Is Seidl's plan optimal for two electrons with a softened Coulomb repulsion?

On a continuous line, the unit cells from x = 0 to 5 have constant densities ρ = A 0.3, B 0.6, C 0.75, D 0.25, E 0.1. Pairs at distance d repel with w = 1/√(d² + 4). V is the least mean repulsion of any plan, a joint distribution of the 2 positions with density ρ.

Bounds on V are rounded outwards (lower ones down, upper ones up), and percentages come from the printed numbers. Numbers after “at least” are rounded down, and those after “within” up, as is the constant κ.

With ∫xρ = 4.25 and ∫x²ρ ≈ 11.37, the mean d² of a pair is at most 2(11.37 − 18.06/2) = 4.68, which would need a fixed centre of mass. As w is falling and convex in d², V ≥ 0.339.

The running totals of ρ are 0.3, 0.9, 1.65, 1.9, 2. Seidl's plan puts particles where they reach t and t + 1, for t uniform in (0, 1), moving linearly through
t | positions | repulsion, at the unrounded positions
0 | 0, 2.13 | 0.342
0.3 | 1, 2.53 | 0.397
0.65 | 1.58, 3 | 0.408
0.9 | 2, 4 | 0.354
1 | 2.13, 5 | 0.286
Integrating over t gives V ≤ 0.3784202. The plan would be optimal if w were convex in d, but w is concave below d ≈ 1.41. The tangent at d = 2.55 stays under w down to 0, and using it on that stretch makes w convex and gives V ≥ 0.3695206. The two differ because neighbours come within 1.42.

A plan on cell centres becomes a continuous one, with the same distances, when all particles slide together across their cells. This one gives V ≤ 0.3840:
probability | cells | d | repulsion, rounded
0.3 | AC | 2 | 0.35355
0.25 | BC | 1 | 0.44721
0.25 | BD | 2 | 0.35355
0.1 | BE | 3 | 0.27735
0.1 | CC | 0 | 0.50000

For a lower bound, take any plan and round each coordinate up or down at random, independently and without bias, to a mesh of spacing h. That adds a variance of h²/6 on average, so if w″ ≤ κ the repulsion rises by at most κh²/6 for each pair. Here w″ peaks at d² = 6, and κ = 0.0253 suffices. Whatever the plan, each cell's weight goes equally to its ends, giving node occupations m. So for any potential u on the nodes, the rounded plan costs at least the mesh bound, Σmu + min(repulsion − Σu), minimized over all their configurations. For h = 1, with an optimal u rounded:
x = 0, 1, 2, 3, 4, 5: m = 0.15, 0.45, 0.675, 0.5, 0.175, 0.05; u = 0.0702, 0.1464, 0.2226, 0.1524, 0.0762, 0
Rounded down, Σmu is 0.3162 and the minimum is 0.05475, with particles at 0 and 3.

Finer meshes, with upper bounds from sliding plans across cells of side h (the best of which stands for V in gap/V), give
h | nodes | mesh bound | κh²/6, rounded up | V ≥ | V ≤ | gap/V | time
1 | 6 | 0.3709 | 0.0043 | 0.3666 | 0.3840 | 4.6% | 0.01 s
1/2 | 11 | 0.3741 | 0.0011 | 0.3730 | 0.3783 | 1.4% | <0.01 s
1/4 | 21 | 0.37488 | 0.00027 | 0.37461 | 0.37597 | 0.36% | <0.01 s
1/8 | 41 | 0.375300 | 0.000066 | 0.375234 | 0.375516 | 0.075% | 0.01 s
1/16 | 81 | 0.375370 | 0.000017 | 0.375353 | 0.375427 | 0.020% | 0.03 s
1/32 | 161 | 0.3753844 | 0.0000042 | 0.3753802 | 0.3754004 | 0.0054% | 0.07 s

In the finest mesh plan, particles can coincide, and the centre of mass has variance 0.27, against 0.39 in Seidl's. A particle's mean distance to its nearest neighbour, by its cell, is (uncertified)
cell | A | B | C | D | E
Seidl's plan | 1.83 | 1.57 | 1.75 | 1.71 | 2.43
mesh plan | 2.07 | 1.84 | 1.30 | 2.00 | 2.71

The best of these bounds are 0.3753802 ≤ V ≤ 0.3754004, so Seidl's plan is too high by at least 0.80%. Changing the range in w = 1/√(d² + s), and taking the better of the mesh h = 1/16 and the bounds from Seidl's plan:
s | V ≥ | V ≤ | Seidl's plan | which is
0.25 | 0.5660 | 0.5661 | 0.5661 | optimal, as the tangent at d = 0.64 leaves w unchanged at all its distances
1 | 0.5058 | 0.5059 | 0.5059 | optimal, as the tangent at d = 1.28 leaves w unchanged at all its distances
9 | 0.28364 | 0.28368 | 0.28830 | too high by at least 1.6%
36 | 0.1579 | 0.1580 | 0.1600 | too high by at least 1.2%